Barta's bound for the Heisenberg model on a 15-site fragment of the square lattice

For 15 spins 1/2, H = Σ Sᵢ·Sⱼ over 19 bonds: 1–2, 1–4, 2–5, 3–4, 3–7, 4–5, 4–8, 5–6, 6–9, 7–8, 7–10, 8–11, 9–13, 10–11, 11–12, 11–14, 12–13, 12–15, 14–15. Bound the lowest energy E with total Sᶻ = 1/2, and the step from E to the lowest energy with Sᶻ = 3/2.

Bounds are rounded outwards (lower ones down, upper ones up) unless marked “about”. Errors and the step's range come from the printed bounds.

Rotating the sublattice {2,4,6,7,11,13,15} by π about z (Marshall) makes every exchange element −1/2, so E ≥ min Hψ/ψ for any ψ > 0 on the 6435 configurations with 7 spins down. By Lieb–Mattis the ground state has spin (8 − 7)/2 = 1/2, so E is its energy. If a counts antiparallel bonds, ψ = 1 has Hψ/ψ = 4.75 − a. As a is at most 19 and averages 19×2×7×8/(15×14) = 152/15, −14.25 ≤ E ≤ −5.383.

Take ψ = tᵃ with t = 1.31. Exchanging an antiparallel bond's spins adds −½t^(the change in a) to the diagonal energy. The worst configuration at each a:
a | configurations | down spins of the worst | Hψ/ψ
19 | 1 | {2,4,6,7,11,13,15} | −4.75 − ½(4t⁻² + 6t⁻³ + 5t⁻⁴ + 4t⁻⁵) ≥ −8.618
17 | 9 | {2,4,6,7,11,13,14} | −3.75 − ½(t² + 2t⁻¹ + 4t⁻² + 5t⁻³ + 3t⁻⁴ + 2t⁻⁵) ≥ −8.418
16 | 36 | {1,5,7,8,9,12,14} | −3.25 − ½(2t + 2t⁻¹ + 6t⁻² + 6t⁻³) ≥ −8.406
15 | 82 | {1,3,5,8,9,11,12} | −2.75 − ½(2t² + t + 1 + 2t⁻¹ + 3t⁻² + 3t⁻³ + 2t⁻⁴ + t⁻⁵) ≥ −8.395
14 | 221 | {2,4,6,7,8,13,15} | −2.25 − ½(t⁵ + t + 1 + 3t⁻¹ + 5t⁻² + 3t⁻³) ≥ −8.604
13 | 450 | {2,3,6,8,11,13,14} | −1.75 − ½(2t² + 2t + 3 + 4t⁻¹ + 2t⁻²) ≥ −8.386
12 | 767 | {2,6,7,8,11,13,14} | −1.25 − ½(t⁵ + t² + 2t + 2 + 4t⁻¹ + 2t⁻²) ≥ −8.457
11 | 1129 | {1,4,6,8,11,13,14} | −0.75 − ½(t⁴ + 4t² + 2t + 2t⁻¹ + 2t⁻²) ≥ −8.311
10 | 1304 | {1,4,6,8,11,12,13} | −0.25 − ½(t⁴ + t³ + 4t² + t + 1 + t⁻¹ + t⁻²) ≥ −8.107
9 | 1083 | {1,4,6,8,9,11,14} | 0.25 − ½(t⁴ + t³ + 5t² + 2t) ≥ −7.947
8 | 753 | {2,5,6,10,11,12,14} | 0.75 − ½(2t⁵ + t³ + 2t² + t + 1 + t⁻¹) ≥ −7.485
7 | 354 | {2,5,6,9,10,11,14} | 1.25 − ½(t⁵ + 3t³ + 3t²) ≥ −6.626
6 | 171 | {1,3,4,7,8,9,13} | 1.75 − ½(2t⁵ + 2t³ + 2t²) ≥ −6.073
5 | 54 | {1…5,14,15} | 2.25 − ½(t⁵ + t⁴ + 3t³) ≥ −4.524
4 | 15 | {2,5,6,9,12,13,15} | 2.75 − ½(2t⁵ + 2t²) ≥ −2.825
3 | 6 | {1…5,7,8} | 3.25 − ½(t⁵ + 2t³) ≥ −0.928
So E ≥ −8.618. Raising t worsens the row a = 14, and lowering it a = 19. Numerically, those values of a hold 15% and 10% of the true state's weight.

For comparison, H is the sum of the stars of 2, 3 and 4 bonds around {2,4,6,7,11,13,15}, with the minima −(2 + 2)/4, −(3 + 2)/4 and −(4 + 2)/4, so E ≥ −4×1 − 1.25 − 2×1.5 = −8.25.

The eigenvector certifies −7.57212 ≤ E ≤ −7.57211. Barta's and Rayleigh's bounds, each optimized, with parameters counted after symmetry and errors relative to that upper end:
  tᵃ (1 parameter): −8.607 (14%) and −7.175 (5.2%)
  a factor per bond and site (18 parameters, 0.1 s): −8.230 (8.7%) and −7.319 (3.3%)
  + pairs at distance 2 (32 parameters, 0.3 s): −8.038 (6.2%) and −7.469 (1.4%)
  + all pairs (56 parameters, 1 s): −7.843 (3.6%) and −7.530 (0.56%)
Rayleigh's best t is about 1.480, and at its unrounded value Barta's bound is about −11.7.

With 6 spins down, such functions give [−7.351, −7.027]. So by them alone the step lies between −7.351 + 7.53 = 0.179 and −7.027 + 7.843 = 0.816. That sector's eigenvector certifies [−7.07572, −7.07571], and the two eigenvectors narrow the difference to [0.49639, 0.49641].